# Squares that vanish on the high-spin state: the three half-filled orbitals of CaB at 3.50 Å, taken as a quartet

CaB, with its nuclei 3.50 Å apart along z. We keep 3 electrons in 3 localized ROHF/def2-SVP orbitals of the quartet, and freeze the other 22. Half filled in the mean field: 1 = s(Ca), 2 = px(B), 3 = py(B).

H = Σ h_pq E_pq + ½ Σ (pq|rs) (E_pq E_rs − δ_qr E_ps), where E_pq = a†_p↑ a_q↑ + a†_p↓ a_q↓. It is defined by these rounded integrals, in millihartree, with h_pq = h_qp and (pq|rs) = (qp|rs) = (rs|pq). Any others are zero.
h11 = −524, h22 = −629, h33 = −629
(11|11) = 239, (11|22) = 134, (11|33) = 134, (22|22) = 356, (22|33) = 323, (33|33) = 356
(12|12) = 3, (13|13) = 3, (23|23) = 17

Proved bounds are rounded outwards. Means, estimates and other approximate numbers below are rounded one at a time, so a list of them can miss its exact total in the last digit, and one that shows as zero may just be small.

The determinant |↑↑↑⟩, with every spin up, is the only one with its spin, so it is an exact eigenstate. Its energy is E₀ = −524 − 629 − 629 + 134 + 134 + 323 − 3 − 3 − 17 = −1214. Is it the lowest state of 3 electrons, and by how much? The aim is to decide that by writing H − E₀ as a sum of squares |A|² = A†A with nothing left over.

Diagonalizing in floating point finds no lower state, so try to prove that there is none.

## Which squares can appear

The squares must add up to zero in this state, so each A must annihilate it. Write E12 for E_pq with p = 1 and q = 2, n1 = E11 and T12 = E12 + E21. The state has no singlet pair to remove and no room to add one, so P_pp = a_p↓ a_p↑ and P_pq = a_q↓ a_p↑ + a_p↓ a_q↑ annihilate it, and so do their adjoints. No electron can move either, so E_pq − δ_pq annihilates it too. Operators that remove a triplet pair don't, so the repulsion of triplet pairs has to be disposed of in some other way. Between the pairs pq and rs it is (pr|qs) − (ps|qr), with the lower triangle
12: 131
13: 0, 131
23: 0, 0, 306

## Cancelling the triplet repulsion

Each electron has two partners, so for any symmetric matrix λ we may subtract λ(1) + λ(2) from the repulsion of every pair if we add 2 λ to h. With three orbitals, λ has just as many elements as the triplet matrix, and cancels it exactly. The diagonal needs λ_pp + λ_qq = (pp|qq) − (pq|pq), and the rest λ_pq = (pq|rr) − (pr|rq), where r is the third orbital:
λ11 = −22, λ22 = 153, λ33 = 153

What remains is H − E₀ = Σ M_xy P_x†P_y + f. Between the pairs pq and rs, M is half of (pr|qs) + (ps|qr) for the shifted repulsion:
P11: 283
P22: 3, 50
P33: 3, 17, 50
P12: 0, 0, 0, 3
P13: 0, 0, 0, 0, 3
P23: 0, 0, 0, 0, 0, 17
The one-electron part f vanishes in the high-spin state. With its highest level taken as zero, it is
f = 245 − 245 n1

## Paying for the one-electron part

Let N_s = Σ |P_pp|² + ½ Σ_{p<q} |P_pq|² count the singlet pairs. It equals (3.75 − S(S + 1))/2 for total spin S, and so does the same sum for the adjoints. Call the margin of a matrix the largest γ for which its quadratic form is still a sum of squares after subtracting γ N_s. It is the lowest eigenvalue between normalized pairs, which we round down and check exactly. M has the margin 6, but f favours pairing the electrons in its lowest eigenvectors, and has to be paid for first.

The squares of the adjoints supply one-electron terms. For different p, q and r,
P_pp P_pp† − P_pp† P_pp = 1 − n_p
P_pq P_pq† − P_pq† P_pq = 2 − n_p − n_q
P_pq P_pp† − P_pp† P_pq = −E_pq
P_rq P_rp† − P_rp† P_rq = −E_pq
So look for a symmetric Q with Σ Q_xy (P_y P_x† − P_x† P_y) = f, up to a multiple of the fixed number of electrons. Then what remains is Σ Q_xy P_y P_x† + Σ (M − Q)_xy P_x†P_y. The simplest solution pays for each level with its own P_pp, and for each hop with the P_pp of the lower of its two orbitals:
Q(P11, P11) = 245
Q has the margin 0 and M − Q has 6, so H − E₀ ≥ 6 N_s.

There are more unknowns than equations, so the other pairs can share the load. A numerical search for the largest total margin reaches about 6.0 (computed, not proved), and its rounded Q gains nothing over the simplest solution, so we keep the simplest one.

## Result

So it is proved that the multiplet with S = 3/2 is the only ground state of this Hamiltonian, as Hund's first rule would suggest, with the energy −1214 exactly, and that every other spin lies above it by at least the amount in the table. Only these orbitals take part, and they were optimized for one spin, so this doesn't settle the molecule's own spin.
The last column comes from diagonalizing in floating point, and isn't part of the proof.

| S | N_s | lower bound on its energy minus E₀ | computed |
| --- | --- | --- | --- |
| 1/2 | 1.5 | 9 | 9.0 |

# The same method for the three half-filled orbitals of NiF²⁺ at 1.63 Å, taken as a quartet

NiF²⁺, with its nuclei 1.63 Å apart along z. We keep 3 electrons in 3 localized ROHF/def2-TZVP orbitals of the quartet, and freeze the other 32. Half filled in the mean field: 1 = pz(F), 2 = dyz(Ni), 3 = dxz(Ni).

H = Σ h_pq E_pq + ½ Σ (pq|rs) (E_pq E_rs − δ_qr E_ps), where E_pq = a†_p↑ a_q↑ + a†_p↓ a_q↓. It is defined by these rounded integrals, in millihartree, with h_pq = h_qp and (pq|rs) = (qp|rs) = (rs|pq). Any others are zero.
h11 = −2202, h22 = −2779, h33 = −2779
(11|11) = 899, (11|22) = 381, (11|33) = 381, (22|22) = 1050, (22|33) = 968, (33|33) = 1050
(12|12) = 4, (13|13) = 4, (23|23) = 41

The determinant |↑↑↑⟩, with every spin up, is the only one with its spin, so it is an exact eigenstate. Its energy is E₀ = −2202 − 2779 − 2779 + 381 + 381 + 968 − 4 − 4 − 41 = −6079. Is it the lowest state of 3 electrons, and by how much? The aim is to decide that by writing H − E₀ as a sum of squares |A|² = A†A with nothing left over.

Diagonalizing in floating point finds no lower state, so try to prove that there is none.

## Which squares can appear

The state has no singlet pair to remove and no room to add one, so P_pp = a_p↓ a_p↑ and P_pq = a_q↓ a_p↑ + a_p↓ a_q↑ annihilate it, and so do their adjoints. Operators that remove a triplet pair don't, so the repulsion of triplet pairs has to be disposed of in some other way. Between the pairs pq and rs it is (pr|qs) − (ps|qr), with the lower triangle
12: 377
13: 0, 377
23: 0, 0, 927

## Cancelling the triplet repulsion

Each electron has two partners, so for any symmetric matrix λ we may subtract λ(1) + λ(2) from the repulsion of every pair if we add 2 λ to h. The diagonal needs λ_pp + λ_qq = (pp|qq) − (pq|pq), and the rest λ_pq = (pq|rr) − (pr|rq), where r is the third orbital:
λ11 = −86.5, λ22 = 463.5, λ33 = 463.5

What remains is H − E₀ = Σ M_xy P_x†P_y + f. Between the pairs pq and rs, M is half of (pr|qs) + (ps|qr) for the shifted repulsion:
P11: 1072
P22: 4, 123
P33: 4, 41, 123
P12: 0, 0, 0, 4
P13: 0, 0, 0, 0, 4
P23: 0, 0, 0, 0, 0, 41
The one-electron part f vanishes in the high-spin state. With its highest level taken as zero, it is
f = 523 − 523 n1

## Paying for the one-electron part

Let N_s = Σ |P_pp|² + ½ Σ_{p<q} |P_pq|² count the singlet pairs. It equals (3.75 − S(S + 1))/2 for total spin S, and so does the same sum for the adjoints. M has the margin 8, but f favours pairing the electrons in its lowest eigenvectors, and has to be paid for first.

The simplest solution pays for each level with its own P_pp, and for each hop with the P_pp of the lower of its two orbitals:
Q(P11, P11) = 523
Q has the margin 0 and M − Q has 8, so H − E₀ ≥ 8 N_s.

A numerical search for the largest total margin reaches about 8.0 (computed, not proved), and its rounded Q gains nothing over the simplest solution, so we keep the simplest one.

## Result

So it is proved that the multiplet with S = 3/2 is the only ground state of this Hamiltonian, as Hund's first rule would suggest, with the energy −6079 exactly, and that every other spin lies above it by at least the amount in the table. Only these orbitals take part, and they were optimized for one spin, so this doesn't settle the molecule's own spin.
The last column comes from diagonalizing in floating point, and isn't part of the proof.

| S | N_s | lower bound on its energy minus E₀ | computed |
| --- | --- | --- | --- |
| 1/2 | 1.5 | 12 | 12.0 |

# The same method for the three half-filled orbitals of Ni(NH₃)O⁺ with its Ni–O bond stretched to 1.85 Å, taken as a quartet

Ni(NH₃)O⁺, linear at the metal, with its Ni–O bond stretched from 1.58 to 1.85 Å. We keep 3 electrons in 3 localized ROHF/def2-SVP orbitals of the quartet, and freeze the other 42. Half filled in the mean field: 1 = d(Ni), 2 = d′(Ni), 3 = p(O).

H = Σ h_pq E_pq + ½ Σ (pq|rs) (E_pq E_rs − δ_qr E_ps), where E_pq = a†_p↑ a_q↑ + a†_p↓ a_q↓. It is defined by these rounded integrals, in millihartree, with h_pq = h_qp and (pq|rs) = (qp|rs) = (rs|pq). Any others are zero.
h11 = −2181, h22 = −2188, h33 = −1308, h12 = 9
(11|11) = 1012, (11|22) = 929, (11|33) = 287, (22|22) = 1021, (22|33) = 291, (33|33) = 773
(12|12) = 43, (13|13) = 1, (23|23) = 1
(11|12) = −5, (22|12) = −5, (33|12) = −4

The determinant |↑↑↑⟩, with every spin up, is the only one with its spin, so it is an exact eigenstate. Its energy is E₀ = −2181 − 2188 − 1308 + 929 + 287 + 291 − 43 − 1 − 1 = −4215. Is it the lowest state of 3 electrons, and by how much? The aim is to decide that by writing H − E₀ as a sum of squares |A|² = A†A with nothing left over.

Diagonalizing in floating point finds no lower state, so try to prove that there is none.

## Which squares can appear

The state has no singlet pair to remove and no room to add one, so P_pp = a_p↓ a_p↑ and P_pq = a_q↓ a_p↑ + a_p↓ a_q↑ annihilate it, and so do their adjoints. Operators that remove a triplet pair don't, so the repulsion of triplet pairs has to be disposed of in some other way. Between the pairs pq and rs it is (pr|qs) − (ps|qr), with the lower triangle
12: 886
13: 0, 286
23: 0, −4, 290

## Cancelling the triplet repulsion

Each electron has two partners, so for any symmetric matrix λ we may subtract λ(1) + λ(2) from the repulsion of every pair if we add 2 λ to h. The diagonal needs λ_pp + λ_qq = (pp|qq) − (pq|pq), and the rest λ_pq = (pq|rr) − (pr|rq), where r is the third orbital:
λ11 = 441, λ22 = 445, λ33 = −155, λ12 = −4

What remains is H − E₀ = Σ M_xy P_x†P_y + f. Between the pairs pq and rs, M is half of (pr|qs) + (ps|qr) for the shifted repulsion:
P11: 130
P22: 43, 131
P33: 1, 1, 1083
P12: −1, −1, 0, 43
P13: 0, 0, 0, 0, 1
P23: 0, 0, 0, 0, 0, 1
The one-electron part f vanishes in the high-spin state. With its highest level taken as zero, it is
f = 321 − n1 − 320 n3 + T12

## Paying for the one-electron part

Let N_s = Σ |P_pp|² + ½ Σ_{p<q} |P_pq|² count the singlet pairs. It equals (3.75 − S(S + 1))/2 for total spin S, and so does the same sum for the adjoints. M has the margin 2, but f favours pairing the electrons in its lowest eigenvectors, and has to be paid for first.

The simplest solution pays for each level with its own P_pp, and for each hop with the P_pp of the lower of its two orbitals:
Q(P11, P11) = 1, Q(P33, P33) = 320, Q(P11, P12) = −1
Q has the margin −1 and M − Q has 2, so H − E₀ ≥ N_s.

A numerical search for the largest total margin reaches about 2.0 (computed, not proved), and its rounded Q is
Q(P11, P11) = 1, Q(P33, P33) = 321, Q(P12, P12) = 1, Q(P11, P12) = −1
Q has the margin 0 and M − Q has 2, so H − E₀ ≥ 2 N_s.

## Result

So it is proved that the multiplet with S = 3/2 is the only ground state of this Hamiltonian, as Hund's first rule would suggest, with the energy −4215 exactly, and that every other spin lies above it by at least the amount in the table. Only these orbitals take part, and they were optimized for one spin, so this doesn't settle the molecule's own spin.
The last column comes from diagonalizing in floating point, and isn't part of the proof.

| S | N_s | lower bound on its energy minus E₀ | computed |
| --- | --- | --- | --- |
| 1/2 | 1.5 | 3 | 3.0 |

# The same method for the three half-filled orbitals of Mn(CO)(OH)⁻ with its Mn–O4 bond stretched to 2.20 Å, taken as a quartet

Mn(CO)(OH)⁻, bent to 120°, with its Mn–O4 bond stretched from 1.86 to 2.20 Å. Bond lengths in Å: Mn–C 1.91; C–O3 1.15. We keep 3 electrons in 3 localized ROHF/def2-SVP orbitals of the quartet, and freeze the other 46. Half filled in the mean field: 1 = σ*(Mn–C), 2 = d(Mn), 3 = dx²−y²(Mn).

H = Σ h_pq E_pq + ½ Σ (pq|rs) (E_pq E_rs − δ_qr E_ps), where E_pq = a†_p↑ a_q↑ + a†_p↓ a_q↓. It is defined by these rounded integrals, in millihartree, with h_pq = h_qp and (pq|rs) = (qp|rs) = (rs|pq). Any others are zero.
h11 = −584, h22 = −1313, h33 = −1291, h12 = 9, h13 = 102, h23 = 2
(11|11) = 245, (11|22) = 301, (11|33) = 297, (22|22) = 835, (22|33) = 782, (33|33) = 801
(12|12) = 7, (13|13) = 15, (23|23) = 18
(11|12) = −1, (11|13) = −16, (22|12) = −6, (22|13) = −74, (22|23) = −2, (33|12) = −6, (33|13) = −75, (33|23) = −2
(12|13) = 1, (12|23) = −1

The determinant |↑↑↑⟩, with every spin up, is the only one with its spin, so it is an exact eigenstate. Its energy is E₀ = −584 − 1313 − 1291 + 301 + 297 + 782 − 7 − 15 − 18 = −1848. Is it the lowest state of 3 electrons, and by how much? The aim is to decide that by writing H − E₀ as a sum of squares |A|² = A†A with nothing left over.

Diagonalizing in floating point finds no lower state, so try to prove that there is none.

## Which squares can appear

The state has no singlet pair to remove and no room to add one, so P_pp = a_p↓ a_p↑ and P_pq = a_q↓ a_p↑ + a_p↓ a_q↑ annihilate it, and so do their adjoints. Operators that remove a triplet pair don't, so the repulsion of triplet pairs has to be disposed of in some other way. Between the pairs pq and rs it is (pr|qs) − (ps|qr), with the lower triangle
12: 294
13: −1, 282
23: 73, −6, 764

## Cancelling the triplet repulsion

Each electron has two partners, so for any symmetric matrix λ we may subtract λ(1) + λ(2) from the repulsion of every pair if we add 2 λ to h. The diagonal needs λ_pp + λ_qq = (pp|qq) − (pq|pq), and the rest λ_pq = (pq|rr) − (pr|rq), where r is the third orbital:
λ11 = −94, λ22 = 388, λ33 = 376, λ12 = −6, λ13 = −73, λ23 = −1

What remains is H − E₀ = Σ M_xy P_x†P_y + f. Between the pairs pq and rs, M is half of (pr|qs) + (ps|qr) for the shifted repulsion:
P11: 433
P22: 7, 59
P33: 15, 18, 49
P12: 5, 0, 0, 7
P13: 57, −1, −2, 1, 15
P23: 1, −1, −1, −1, 0, 18
The one-electron part f vanishes in the high-spin state. With its highest level taken as zero, it is
f = 237 − 235 n1 − 2 n3 − 3 T12 − 44 T13

## Paying for the one-electron part

Let N_s = Σ |P_pp|² + ½ Σ_{p<q} |P_pq|² count the singlet pairs. It equals (3.75 − S(S + 1))/2 for total spin S, and so does the same sum for the adjoints. M has the margin 13, but f favours pairing the electrons in its lowest eigenvectors, and has to be paid for first.

The simplest solution pays for each level with its own P_pp, and for each hop with the P_pp of the lower of its two orbitals:
Q(P11, P11) = 235, Q(P33, P33) = 2, Q(P11, P12) = 3, Q(P11, P13) = 44
Q has the margin −15.6 and M − Q has 13.5, so H − E₀ ≥ −2.1 N_s.

A numerical search for the largest total margin reaches about 12.1 (computed, not proved), and its rounded Q is
Q(P11, P11) = 242, Q(P22, P22) = 7, Q(P33, P33) = 3, Q(P13, P13) = 6, Q(P23, P23) = 6, Q(P11, P22) = 8, Q(P11, P33) = 27, Q(P11, P12) = 4, Q(P11, P13) = 39, Q(P11, P23) = −2, Q(P22, P12) = −1, Q(P22, P13) = 1, Q(P22, P23) = −2, Q(P33, P12) = 1, Q(P33, P13) = 4, Q(P33, P23) = 1, Q(P12, P13) = 1, Q(P12, P23) = 1
Q has the margin −1.6 and M − Q has 11.5, so H − E₀ ≥ 9.9 N_s.

## Result

So it is proved that the multiplet with S = 3/2 is the only ground state of this Hamiltonian, as Hund's first rule would suggest, with the energy −1848 exactly, and that every other spin lies above it by at least the amount in the table. Only these orbitals take part, and they were optimized for one spin, so this doesn't settle the molecule's own spin.
The last column comes from diagonalizing in floating point, and isn't part of the proof.

| S | N_s | lower bound on its energy minus E₀ | computed |
| --- | --- | --- | --- |
| 1/2 | 1.5 | 14.85 | 19.1 |

# The same method for the three half-filled orbitals of Mn(CO)(OH)⁻ with its Mn–O4 bond stretched to 3.85 Å, taken as a quartet

Mn(CO)(OH)⁻, bent to 120°, with its Mn–O4 bond stretched from 1.86 to 3.85 Å. Bond lengths in Å: C–O3 1.15. We keep 3 electrons in 3 localized ROHF/def2-SVP orbitals of the quartet, and freeze the other 46. Half filled in the mean field: 1 = s(Mn), 2 = dxy(Mn), 3 = dx²−y²(Mn).

H = Σ h_pq E_pq + ½ Σ (pq|rs) (E_pq E_rs − δ_qr E_ps), where E_pq = a†_p↑ a_q↑ + a†_p↓ a_q↓. It is defined by these rounded integrals, in millihartree, with h_pq = h_qp and (pq|rs) = (qp|rs) = (rs|pq). Any others are zero.
h11 = −719, h22 = −1416, h33 = −1412, h12 = 4, h13 = −47
(11|11) = 270, (11|22) = 334, (11|33) = 335, (22|22) = 831, (22|33) = 793, (33|33) = 826
(12|12) = 9, (13|13) = 11, (23|23) = 18
(11|13) = 2, (22|12) = −3, (22|13) = 31, (33|12) = −3, (33|13) = 32
(12|23) = 1

The determinant |↑↑↑⟩, with every spin up, is the only one with its spin, so it is an exact eigenstate. Its energy is E₀ = −719 − 1416 − 1412 + 334 + 335 + 793 − 9 − 11 − 18 = −2123. Is it the lowest state of 3 electrons, and by how much? The aim is to decide that by writing H − E₀ as a sum of squares |A|² = A†A with nothing left over.

Diagonalizing in floating point finds no lower state, so try to prove that there is none.

## Which squares can appear

The state has no singlet pair to remove and no room to add one, so P_pp = a_p↓ a_p↑ and P_pq = a_q↓ a_p↑ + a_p↓ a_q↑ annihilate it, and so do their adjoints. Operators that remove a triplet pair don't, so the repulsion of triplet pairs has to be disposed of in some other way. Between the pairs pq and rs it is (pr|qs) − (ps|qr), with the lower triangle
12: 325
13: 0, 324
23: −30, −3, 775

## Cancelling the triplet repulsion

Each electron has two partners, so for any symmetric matrix λ we may subtract λ(1) + λ(2) from the repulsion of every pair if we add 2 λ to h. The diagonal needs λ_pp + λ_qq = (pp|qq) − (pq|pq), and the rest λ_pq = (pq|rr) − (pr|rq), where r is the third orbital:
λ11 = −63, λ22 = 388, λ33 = 387, λ12 = −3, λ13 = 30

What remains is H − E₀ = Σ M_xy P_x†P_y + f. Between the pairs pq and rs, M is half of (pr|qs) + (ps|qr) for the shifted repulsion:
P11: 396
P22: 9, 55
P33: 11, 18, 52
P12: 3, 0, 0, 9
P13: −28, 1, 2, 0, 11
P23: 0, 0, 0, 1, 0, 18
The one-electron part f vanishes in the high-spin state. With its highest level taken as zero, it is
f = 209 − 207 n1 − 2 n2 − 2 T12 + 13 T13

## Paying for the one-electron part

Let N_s = Σ |P_pp|² + ½ Σ_{p<q} |P_pq|² count the singlet pairs. It equals (3.75 − S(S + 1))/2 for total spin S, and so does the same sum for the adjoints. M has the margin 17, but f favours pairing the electrons in its lowest eigenvectors, and has to be paid for first.

The simplest solution pays for each level with its own P_pp, and for each hop with the P_pp of the lower of its two orbitals:
Q(P11, P11) = 207, Q(P22, P22) = 2, Q(P11, P12) = 2, Q(P11, P13) = −13
Q has the margin −1.7 and M − Q has 17.7, so H − E₀ ≥ 16 N_s.

A numerical search for the largest total margin reaches about 17.0 (computed, not proved), and its rounded Q gains nothing over the simplest solution, so we keep the simplest one.

## Result

So it is proved that the multiplet with S = 3/2 is the only ground state of this Hamiltonian, as Hund's first rule would suggest, with the energy −2123 exactly, and that every other spin lies above it by at least the amount in the table. Only these orbitals take part, and they were optimized for one spin, so this doesn't settle the molecule's own spin.
The last column comes from diagonalizing in floating point, and isn't part of the proof.

| S | N_s | lower bound on its energy minus E₀ | computed |
| --- | --- | --- | --- |
| 1/2 | 1.5 | 24 | 26.3 |

# The same method for the three half-filled orbitals of Mn(CO)(OH)⁻ with its Mn–O4 bond stretched to 4.75 Å, taken as a quartet

Mn(CO)(OH)⁻, bent to 120°, with its Mn–O4 bond stretched from 1.86 to 4.75 Å. Bond lengths in Å: C–O3 1.15. We keep 3 electrons in 3 localized ROHF/def2-SVP orbitals of the quartet, and freeze the other 46. Half filled in the mean field: 1 = s(Mn), 2 = dxy(Mn), 3 = dx²−y²(Mn).

H = Σ h_pq E_pq + ½ Σ (pq|rs) (E_pq E_rs − δ_qr E_ps), where E_pq = a†_p↑ a_q↑ + a†_p↓ a_q↓. It is defined by these rounded integrals, in millihartree, with h_pq = h_qp and (pq|rs) = (qp|rs) = (rs|pq). Any others are zero.
h11 = −747, h22 = −1441, h33 = −1440, h12 = 3, h13 = −22
(11|11) = 268, (11|22) = 335, (11|33) = 335, (22|22) = 830, (22|33) = 794, (33|33) = 829
(12|12) = 8, (13|13) = 9, (23|23) = 18
(11|13) = 1, (22|12) = −2, (22|13) = 14, (33|12) = −2, (33|13) = 15

The determinant |↑↑↑⟩, with every spin up, is the only one with its spin, so it is an exact eigenstate. Its energy is E₀ = −747 − 1441 − 1440 + 335 + 335 + 794 − 8 − 9 − 18 = −2199. Is it the lowest state of 3 electrons, and by how much? The aim is to decide that by writing H − E₀ as a sum of squares |A|² = A†A with nothing left over.

Diagonalizing in floating point finds no lower state, so try to prove that there is none.

## Which squares can appear

The state has no singlet pair to remove and no room to add one, so P_pp = a_p↓ a_p↑ and P_pq = a_q↓ a_p↑ + a_p↓ a_q↑ annihilate it, and so do their adjoints. Operators that remove a triplet pair don't, so the repulsion of triplet pairs has to be disposed of in some other way. Between the pairs pq and rs it is (pr|qs) − (ps|qr), with the lower triangle
12: 327
13: 0, 326
23: −14, −2, 776

## Cancelling the triplet repulsion

Each electron has two partners, so for any symmetric matrix λ we may subtract λ(1) + λ(2) from the repulsion of every pair if we add 2 λ to h. The diagonal needs λ_pp + λ_qq = (pp|qq) − (pq|pq), and the rest λ_pq = (pq|rr) − (pr|rq), where r is the third orbital:
λ11 = −61.5, λ22 = 388.5, λ33 = 387.5, λ12 = −2, λ13 = 14

What remains is H − E₀ = Σ M_xy P_x†P_y + f. Between the pairs pq and rs, M is half of (pr|qs) + (ps|qr) for the shifted repulsion:
P11: 391
P22: 8, 53
P33: 9, 18, 54
P12: 2, 0, 0, 8
P13: −13, 0, 1, 0, 9
P23: 0, 0, 0, 0, 0, 18
The one-electron part f vanishes in the high-spin state. With its highest level taken as zero, it is
f = 207 − 206 n1 − n3 − T12 + 6 T13

## Paying for the one-electron part

Let N_s = Σ |P_pp|² + ½ Σ_{p<q} |P_pq|² count the singlet pairs. It equals (3.75 − S(S + 1))/2 for total spin S, and so does the same sum for the adjoints. M has the margin 15.9, but f favours pairing the electrons in its lowest eigenvectors, and has to be paid for first.

The simplest solution pays for each level with its own P_pp, and for each hop with the P_pp of the lower of its two orbitals:
Q(P11, P11) = 206, Q(P33, P33) = 1, Q(P11, P12) = 1, Q(P11, P13) = −6
Q has the margin −0.4 and M − Q has 15.9, so H − E₀ ≥ 15.5 N_s.

A numerical search for the largest total margin reaches about 16.0 (computed, not proved), and its rounded Q gains nothing over the simplest solution, so we keep the simplest one.

## Result

So it is proved that the multiplet with S = 3/2 is the only ground state of this Hamiltonian, as Hund's first rule would suggest, with the energy −2199 exactly, and that every other spin lies above it by at least the amount in the table. Only these orbitals take part, and they were optimized for one spin, so this doesn't settle the molecule's own spin.
The last column comes from diagonalizing in floating point, and isn't part of the proof.

| S | N_s | lower bound on its energy minus E₀ | computed |
| --- | --- | --- | --- |
| 1/2 | 1.5 | 23.25 | 24.7 |